Envelope bounds from Coulomb and oscillator tangents

(a) A particle in two dimensions has H = −∇² + V with V = ln(r + 2)/2 − 8/r (ħ²/2m = 1). E(n, ℓ) is the level with n radial nodes and angular momentum ℓ. Enclose E(0, 0), E(1, 0) and E(1, 5).
(b) As in (a), with V = 8 ln(r + 2) − 8/r.

Bounds are rounded outwards (lower ones down, upper ones up). Percentage gaps come from the rounded numbers as printed.

(a) Here V′ = 8/r² + 1/(2(r + 2)), and
  (r²V′)′ = r(r + 4)/(2(r + 2)²) ≥ 0
  (V′/r)′ = −(r + 1)/(r²(r + 2)²) − 24/r⁴ ≤ 0
So V is convex in −1/r and concave in r². It lies above each tangent A − Z/r, with levels A − Z²/(2n + 2ℓ + 1)², and below each tangent B + ω²r², with levels B + ω(4n + 2ℓ + 2).

E(0, 0). The best Coulomb contact solves r³V′ = 1/2, near r = 0.0625. At r = 1/20, Z = r²V′ = 13121/1640 and A = V + rV′ = 1/82 + ln(41/20)/2, so E ≥ 1/82 + ln(41/20)/2 − (13121/1640)² > −63.64. For the oscillator r³V′ = 2 near 0.250. At r = 1/4, ω² = V′/(2r) = 2308/9 and B = V − rV′/2 = ln(9/4)/2 − 1729/36, so E ≤ ln(9/4)/2 − 1729/36 + 2√(2308/9) < −15.59.

E(1, 0). The best Coulomb contact solves r³V′ = 9/2, near r = 0.558. At r = 1/2, Z = r²V′ = 161/20 and A = V + rV′ = 1/10 + ln(5/2)/2, so E ≥ 1/10 + ln(5/2)/2 − (161/60)² > −6.65. For the oscillator r³V′ = 18 near 2.11. At r = 2, ω² = V′/(2r) = 17/32 and B = V − rV′/2 = (1/2) ln 4 − 49/8, so E ≤ (1/2) ln 4 − 49/8 + 6√(17/32) < −1.05.

E(1, 5). The best Coulomb contact solves r³V′ = 169/2, near r = 7.66. At r = 8, Z = r²V′ = 56/5 and A = V + rV′ = 2/5 + (1/2) ln 10, so E ≥ 2/5 + (1/2) ln 10 − (56/65)² > 0.80. For the oscillator r³V′ = 128 near 10.4. At r = 10, ω² = V′/(2r) = 73/12000 and B = V − rV′/2 = (1/2) ln 12 − 169/120, so E ≤ (1/2) ln 12 − 169/120 + 16√(73/12000) < 1.09.

The bounds, and their gap as a share of the state's kinetic energy, are
level | lower | upper | numerical (uncertified) | kinetic energy (uncertified) | gap
E(0, 0) | −63.64 | −15.59 | −63.624 | 64.0 | 75%
E(1, 0) | −6.65 | −1.05 | −6.588 | 7.26 | 77%
E(1, 5) | 0.80 | 1.09 | 0.859 | 0.722 | 40%

(b) Here V′ = 8/r² + 8/(r + 2), and
  (r²V′)′ = 8r(r + 4)/(r + 2)² ≥ 0
  (V′/r)′ = −16(r + 1)/(r²(r + 2)²) − 24/r⁴ ≤ 0
So V is convex in −1/r and concave in r².

E(0, 0). The best Coulomb contact solves r³V′ = 1/2, near r = 0.0624. At r = 1/20, Z = r²V′ = 1642/205 and A = V + rV′ = 8/41 + 8 ln(41/20), so E ≥ 8/41 + 8 ln(41/20) − (1642/205)² > −58.22. For the oscillator r³V′ = 2 near 0.244. At r = 1/4, ω² = V′/(2r) = 2368/9 and B = V − rV′/2 = 8 ln(9/4) − 436/9, so E ≤ 8 ln(9/4) − 436/9 + 2√(2368/9) < −9.51.

E(1, 0). The best Coulomb contact solves r³V′ = 9/2, near r = 0.510. At r = 1/2, Z = r²V′ = 44/5 and A = V + rV′ = 8/5 + 8 ln(5/2), so E ≥ 8/5 + 8 ln(5/2) − (44/15)² > 0.32. For the oscillator r³V′ = 18 near 1.42. At r = 2, ω² = V′/(2r) = 1 and B = V − rV′/2 = 8 ln 4 − 8, so E ≤ 8 ln 4 − 8 + 6√1 = 8 ln 4 − 2 < 9.10.

E(1, 5). The best Coulomb contact solves r³V′ = 169/2, near r = 3.38. At r = 7/2, Z = r²V′ = 284/11 and A = V + rV′ = 56/11 + 8 ln(11/2), so E ≥ 56/11 + 8 ln(11/2) − (284/143)² > 14.78. For the oscillator r³V′ = 128 near 4.18. At r = 4, ω² = V′/(2r) = 11/48 and B = V − rV′/2 = 8 ln 6 − 17/3, so E ≤ 8 ln 6 − 17/3 + 16√(11/48) < 16.33.

The bounds, and their gap as a share of the state's kinetic energy, are
level | lower | upper | numerical (uncertified) | kinetic energy (uncertified) | gap
E(0, 0) | −58.22 | −9.51 | −57.978 | 64.5 | 76%
E(1, 0) | 0.32 | 9.10 | 1.131 | 9.17 | 96%
E(1, 5) | 14.78 | 16.33 | 15.448 | 3.76 | 41%